Stretching zero-point energy of methyl thiocyanate

Consider the 6 bonds of methyl thiocyanate (SMILES CSC#N), leaving out all other motion: 1 is C–S (1.836 Å, a = 1.62 Å⁻¹); 2 is C–S (1.699 Å, a = 1.81 Å⁻¹); 3 is C–N (1.165 Å, a = 2.18 Å⁻¹); 4 and 5 are C–H (1.098 Å, a = 1.94 Å⁻¹); 6 is C–H (1.099 Å, a = 1.92 Å⁻¹). With Δrᵢ a bond's extension and aᵢ its Morse parameter, let xᵢ = aᵢΔrᵢ ∈ ℝ, pᵢ = −i∂/∂xᵢ and yᵢ = 1 − exp(−xᵢ). Wilson's kinetic matrix and B3LYP/def2-SVP force constants, rounded and without couplings under 0.4%, give symmetric matrices g and f. In cm⁻¹, H = p·gp + y·fy, with

p·gp = 5.07p₁² + 6.33p₂² + 12.4p₃² + 68.2(p₄² + p₅²) + 66.8p₆² − 0.55p₁p₂ − 3.1(p₁p₄ + p₁p₅) − 2.3p₁p₆ − 11p₂p₃ − 3.8p₄p₅ − 3.5(p₄p₆ + p₅p₆),
y·fy = 28300y₁² + 33400y₂² + 101000y₃² + 36300(y₄² + y₅²) + 37000y₆² + 2100y₁y₂ − 540y₁y₃ + 840(y₁y₄ + y₁y₅) + 770y₁y₆ + 4900y₂y₃.

Bound its lowest eigenvalue E. All claims are about this model, not about experiment.

Bounds, including any figure marked "at least", are rounded outwards (lower ones down, upper ones up); within lower bounds, ε and d·η/2 are rounded up, and the bonds' energies down. The percentages below come from the printed numbers.

Uncoupled, each bond would be a Morse oscillator with energy √(gᵢᵢfᵢᵢ) − gᵢᵢ/4, in all 377.521 + 458.224 + 1116.007 + 2·1556.373 + 1555.432 = 6619.930. Since |2gᵢⱼpᵢpⱼ| ≤ ε(gᵢᵢpᵢ² + gⱼⱼpⱼ²) for ε = |gᵢⱼ|/√(gᵢᵢgⱼⱼ), and likewise for f, paying for the cross terms leaves the shares (0.72, 0.33, 0.379, 0.862, 0.862, 0.885) of the gᵢᵢ and (0.919, 0.922, 0.951, 0.986, 0.986, 0.988) of the fᵢᵢ. So E ≥ 307.2 + 253.1 + 670.68 + 2·1435.86 + 1455.29 = 5557.99, and with one quantum in bond 2 the next level is at least 6061.07.

Completing a square with any vector field F(x) gives p·gp ≥ div F − F·g⁻¹F. Take F = N(y − η) for a matrix N with diagonal d, so that div F = Σdᵢ(1 − yᵢ), and put η = f⁻¹d/2. What remains is a quadratic form, and

E ≥ tr N − d·η/2 whenever f − Nᵀg⁻¹N ⪰ 0.

For N = diag(291.5, 221, 792.6, 1495.5, 1495.5, 1505) that matrix has the pivots 11200, 20800, 3320, 2870, 2050, 12.4, and E ≥ 5801.1 − 48.47. The choice N = √(gf) makes the matrix vanish. Its trace is half the sum of the harmonic frequencies 700.1, 752.0, 2291.8, 3060.7, 3184.7, 3190.4, which before their rounding is at least 6589.86. It has d = (375.27, 400.88, 1096.34, 1572.84, 1572.84, 1571.69) and η = (0.00555, 0.00544, 0.00531, 0.0216, 0.0216, 0.0212), whose unrounded values give d·η/2 ≤ 55.67.

From above, take the product of exp(−bᵢ(1 − mᵢ)xᵢ + bᵢyᵢ), with b = (74.71, 72.64, 90.25, 23.07, 23.07, 23.53) and means ⟨y⟩ = m = (0.00558, 0.00631, 0.0054, 0.0216, 0.0216, 0.0212). Its energy is 3281.95 (kinetic) + 3282.37 (variances) + 56.18 (m·fm). Ritz's method multiplies it by polynomials in y. Each distance below is to the best opposite bound, 6534.19 or 6534.40, relative to the anharmonic correction 55.67.

method | bound | distance | time
N diagonal | ≥ 5752.63 | 1400% | 20 ms
N on bonds that meet (22 entries) | ≥ 6531.2 | 5.7% | 30 ms
N full (36 entries) | ≥ 6534.19 | 0.38% | 10 ms
degree 0 (1 function) | ≤ 6620.5 | 155% | 40 ms
degree 2 (28 functions) | ≤ 6540.5 | 11% | 40 ms
degree 4 (210 functions) | ≤ 6534.91 | 1.3% | 70 ms
degree 6 (924 functions) | ≤ 6534.44 | 0.45% | 80 ms
degree 8 (3003 functions) | ≤ 6534.40 | 0.38% | 100 ms

Temple's inequality cannot start, since 6061.07 is 473 below the trial energy. So 6534.19 ≤ E ≤ 6534.40 for methyl thiocyanate, and the uncoupled value is too high by at least 85.

Forcing some entries of N to zero, and maximizing its trace again, shows what the 5 kinds of pair with the largest |NᵢⱼNⱼᵢ| are worth; the loss is the fall in the lower bound. Couplings are relative to the geometric mean of the diagonal, and the correlation of the y's is the Ritz state's.

pairs | bonds | in g | in f | correlation | loss
(2,3) | C–S, C–N | −0.621 | 0.042 | −0.333 | 470
(4,5) | C–H, C–H | −0.028 | 0 | −0.014 | 43
(4,6) (5,6) | C–H, C–H | −0.026 | 0 | −0.013 | 57
(1,4) (1,5) | C–S, C–H | −0.083 | 0.013 | −0.039 | 78
(1,6) | C–S, C–H | −0.062 | 0.012 | −0.030 | 39

For other masses, recalculate the full N, and the Ritz value at degree 8 with b and m adapted to the new g. A deuteron on bond 4 makes g₄₄ = 36.75 and 6122.33 ≤ E ≤ 6122.53. A deuteron on bond 6 makes g₆₆ = 35.99 and 6122.83 ≤ E ≤ 6123.03. In this model deuterium therefore prefers bond 4 (C–H), by at least 0.30 cm⁻¹.

Gaps and ratios use the printed bounds unless stated. Intermediate decimals and uncertified values are each rounded from full precision. The final lower bound is that of the full N, kept to eight decimals.